Temple and Schur bounds for Fe₄ as a square

All 4 sites are Fe³⁺ (s = 5/2). H = Σ J Sᵢ·Sⱼ over 4 bonds (model values, cm⁻¹):
J = 22 on 1–2
J = 20 on 1–4, 2–3, 3–4
Bound E(S), the lowest energy of total spin S, and find the ground state's spin.

Bounds are rounded outwards (lower ones down, upper ones up), and the squared elements w and the terms of Schur's sum are rounded up. Errors and differences come from the printed numbers.

With S(…) summing spins, H is H₀ = 20 S(1,3)·S(2,4) plus V = 2 S₁·S₂. If S(1,3) and S(2,4) have spins a and b, H₀ has Kambe's levels ε = −10 a(a+1) − 10 b(b+1) + 10 S(S+1). Also 2 S₁·S₂ ≥ −2×(5/2)×(5/2 + 1) = −17.5.

By Weyl, a sector's nth level is at least its nth ε − 17.5; ρ is this bound for n = 2. Its first Kambe state has ⟨H⟩ = η ≥ E, where each bond of V adds J × projection factors × the dot product of the groups it joins. V's squared elements w to other states follow from 6j symbols, and only nonzero ones are listed. Temple gives E ≥ η − Σw/(ρ − η) if η < ρ. The Schur complement gives E ≥ L if L < ρ and Σ w/(ε − 17.5 − L) ≤ η − L.

S = 0, 6 multiplets: (a, b) = (5, 5) at ε = −600, (4, 4) at −400, (3, 3) at −240, (2, 2) at −120, …
  η = −600 + 2×(1/2)×(1/2)×(−30) = −615, and ρ = −417.5.
  To (4, 4) at −400: w = 2²×275/144 < 7.6389
  Temple: E ≥ −615 − 7.6389/197.5 ≥ −615.0387.
  Schur: L = −615.0387 works, as 7.6389/197.5387 ≤ 0.038671 ≤ 0.0387.

S = 1, 15 multiplets: (a, b) = (5, 5) at ε = −580, (4, 5) at −480, (5, 4) at −480, (4, 4) at −380, …
  η = −580 + 2×(1/2)×(1/2)×(−29) = −594.5, and ρ = −497.5.
  To (4, 5) at −480: w = 2²×3/8 = 1.5
  To (5, 4) at −480: w = 2²×3/8 = 1.5
  To (4, 4) at −380: w = 2²×11/6 < 7.334
  Temple: E ≥ −594.5 − 10.334/97 ≥ −594.6066.
  Schur: L = −594.5682 works, as 1.5/97.0682 + 1.5/97.0682 + 7.334/197.0682 ≤ 0.01546 + 0.01546 + 0.03722 = 0.06814 ≤ 0.0682.

Diagonalization certifies −615.037269 ≤ E(0) ≤ −615.037268. Errors from that upper end, relative to η − E ≈ −615 + 615.037268 = 0.037268, with Schur and Ritz keeping the lowest Kambe states exactly:
  Weyl: ≥ −617.5 (6608%)
  Temple: ≥ −615.0387 (3.8%)
  1 state: ≥ −615.0387 (3.8%), ≤ −615 (100%)
  2 states: ≥ −615.037270 (<0.01%), ≤ −615.037256 (0.032%)
Second-order perturbation theory, −615 − 7.6389/200 ≈ −615.03819, is too low by 2.5% of η − E.

For other spins Weyl gives E(2) ≥ −557.5 from (5, 5), E(3) ≥ −497.5 from (5, 5), E(4) ≥ −417.5 from (5, 5), and no less for the rest. So S = 0 is lowest, by between −594.5682 + 615.037268 = 20.469068 and −594.5 + 615.037269 = 20.537269 cm⁻¹.